Closed-form bounds for quaterrylene in the Hubbard model

The molecule is C₄₀H₂₀, with the SMILES c1cc2cccc3c4ccc5c6ccc7c8cccc9cccc(c%10ccc(c%11ccc(c(c1)c23)c4c%115)c6c%107)c98. Its 40 carbons, numbered in that order, have one π orbital each, and the 50 bonds are 1–2–…–34, 36–37, 38–39, 1–34, 3–35, 7–35, 8–36, 11–37, 12–38, 15–39, 16–40, 20–40, 24–40, 25–39, 28–38, 29–37, 32–36 and 33–35. The Hamiltonian is H = −t Σ hᵢⱼ + U Σ nᵢ↑nᵢ↓, where hᵢⱼ = Σσ (c†ᵢσ cⱼσ + h.c.) hops along a bond. Here t = 1 and U = 4, so energies are in units of t.

We bracket E₀, the lowest energy of this finite lattice model with 40 π electrons, from the bond graph and its spectrum. Working figures are rounded, while bounds come from interval arithmetic.

Bounds are rounded outwards (lower ones down, upper ones up), and working figures to the nearest. Gaps and percentages come from the printed bounds.

The graph is bipartite, with the 20 atoms 1, 3, 5, 7, 9, 11, 13, 15, 17, 19, 21, 23, 25, 27, 29, 31, 33, 36, 38 and 40 on one sublattice and 20 on the other, so by Lieb's theorem the ground state has spin 0. Its adjacency matrix A has no zero eigenvalues, and the eigenvalues are ±x, with x = 2.69024, 2.56665, 2.36697, 2.10099, 1.96595, 1.86494, 1.78367, 1.70043, 1.47802, 1.43773, 1.20527, 1.10042, 1 (four times), 0.89148, 0.83592, 0.54733 and 0.18454. Dropping the repulsion gives E₀ ≥ −2Σx ≥ −57.442.

Langer and Mattis's bound splits H − 40 by spin, into two copies of Tσ + Σsᵢ(nᵢσ − ½), where Tσ is one spin's hopping and sᵢ = 2nᵢ,−σ − 1 = ±1 is conserved. With s the diagonal matrix of those signs, each is at least −½tr√(A² + 1 − (As + sA)). Changing sign on one sublattice reverses only the last term, so by concavity it can be dropped:
E₀ ≥ 40 − tr√(A² + 1) ≈ 40 − 2(2.8701 + 2.7546 + 2.5695 + 2.3268 + 2.2057 + 2.1161 + 2.0449 + 1.9727 + 1.7845 + 1.7513 + 1.5661 + 1.4869 + 4×1.4142 + 1.3397 + 1.3034 + 1.1400 + 1.0169) = −31.8120, and the certified bound is E₀ ≥ −31.812.

Counting closed walks avoids the eigenvalues. From tr A² = 100, Jensen's inequality gives E₀ ≥ 40 − 40√(5/2 + 1) ≥ −34.834. The graph has 50 bonds, 80 two-bond paths, 132 three-bond paths, 20 three-armed stars and 11 6-cycles, so tr A⁴ = 2×50 + 4×80 = 420 and tr A⁶ = 2×50 + 12×80 + 6×132 + 12×20 + 12×11 = 2224. The Gauss rule with these moments of y = x² has nodes at the roots of 85y² − 587y + 575, 1.1818 and 5.7241, with weights 28.3917 and 11.6083. It can only overestimate √(y + 1), whose fourth derivative is negative, so E₀ ≥ −32.039, which recovers 92% of the 3.022 that Jensen lost.

For upper bounds, let the two spins fill the negative levels of −A with opposite staggered potentials ±Δ. At Δ = 1.4, with ω = √(x² + Δ²), each eigenvalue ±x contributes −x²/ω to the hopping energy and Δ/ω to the total staggered moment.

x | eigenvalues | ω | x²/ω | Δ/ω
2.69024 | 2 | 3.033 | 2.386 | 0.462
2.56665 | 2 | 2.924 | 2.253 | 0.479
2.36697 | 2 | 2.750 | 2.037 | 0.509
2.10099 | 2 | 2.525 | 1.748 | 0.554
1.96595 | 2 | 2.413 | 1.602 | 0.580
1.86494 | 2 | 2.332 | 1.491 | 0.600
1.78367 | 2 | 2.267 | 1.403 | 0.618
1.70043 | 2 | 2.203 | 1.313 | 0.635
1.47802 | 2 | 2.036 | 1.073 | 0.688
1.43773 | 2 | 2.007 | 1.030 | 0.698
1.20527 | 2 | 1.847 | 0.787 | 0.758
1.10042 | 2 | 1.781 | 0.680 | 0.786
1.00000 | 8 | 1.720 | 0.581 | 0.814
0.89148 | 2 | 1.660 | 0.479 | 0.843
0.83592 | 2 | 1.631 | 0.428 | 0.858
0.54733 | 2 | 1.503 | 0.199 | 0.931
0.18454 | 2 | 1.412 | 0.024 | 0.992

The hopping energy is −42.514, and the moment per atom is m = 0.7124. Each atom's double occupancy is (1 − mᵢ²)/4, and uneven moments only lower the total, so this spin-density wave's repulsion is at most 40(1 − m²) ≈ 19.699, and E₀ ≤ −22.815. A self-consistent unrestricted determinant reaches −22.877, with |n↑ − n↓| = 0.77 (2, 4, 6, 17, 19, 21, 23, 34), 0.76 (1, 5, 9, 10, 13, 14, 18, 22, 26, 27, 30, 31), 0.68 (7, 8, 11, 12, 15, 16, 24, 25, 28, 29, 32, 33) and 0.67 (3, 20, 35, 36, 37, 38, 39, 40) on the atoms in brackets.

The free determinant Φ can also be mixed with Σ(nᵢ↑ − ½)(nᵢ↓ − ½)Φ. Φ's bond orders pᵢⱼ = (sign A)ᵢⱼ are 0.702 (1–2), 0.634 (1–34), 0.552 (2–3), 0.526 (3–35), 0.632 (6–7), 0.429 (7–8), 0.529 (7–35), 0.616 (8–9), 0.526 (8–36), 0.671 (9–10), 0.612 (10–11), 0.441 (11–12), 0.526 (11–37) and 0.535 (36–37) up to symmetry. Before rounding, they have Σp⁴ = 6.158 over all pairs and Σp³ = 9.989 over bonds. By Wick's theorem the new state has norm² v = (40 + 2×6.158)/16 = 3.270, and lies (57.441 + 2×9.989)/(4v) = 5.919 above Φ. This two-state mixture has about −17.441 + 2.9595 − √(2.9595² + 16v), and gives E₀ ≤ −22.296.

A product of singlets puts the six-electron ground state on the hexagons {1, 2, 3, 33, 34, 35}, {8, 9, 10, 11, 36, 37}, {12, 13, 14, 15, 38, 39} and {16, 17, 18, 19, 20, 40} (at most −3.6687 each) and the two-electron one on 4–5, 6–7, 21–22, 23–24, 25–26, 27–28, 29–30 and 31–32 (2 − √8 = −0.8284 each). The other 18 bonds average to zero, so E₀ ≤ −21.302.

With the unrestricted determinant, −31.812 ≤ E₀ ≤ −22.877, a gap of 39% of that state's binding energy from separate atoms. Redoing the closed-form constructions at other U, with Δ retuned (to 0, the free determinant, for U ≤ 1), gives:

U | E₀ ≥ | ≤ spin-density wave | ≤ two-state mixture | ≤ product of singlets | gap to the best of these
0.5 | −52.753 | −52.441 | −52.576 | −43.225 | 0.34%
1 | −48.623 | −47.441 | −47.949 | −38.896 | 1.4%
2 | −41.706 | −37.442 | −39.154 | −31.526 | 6.5%
8 | −20.803 | −12.186 | 10.754 | −11.969 | 71%
16 | −11.791 | −6.208 | 76.436 | −6.210 | 90%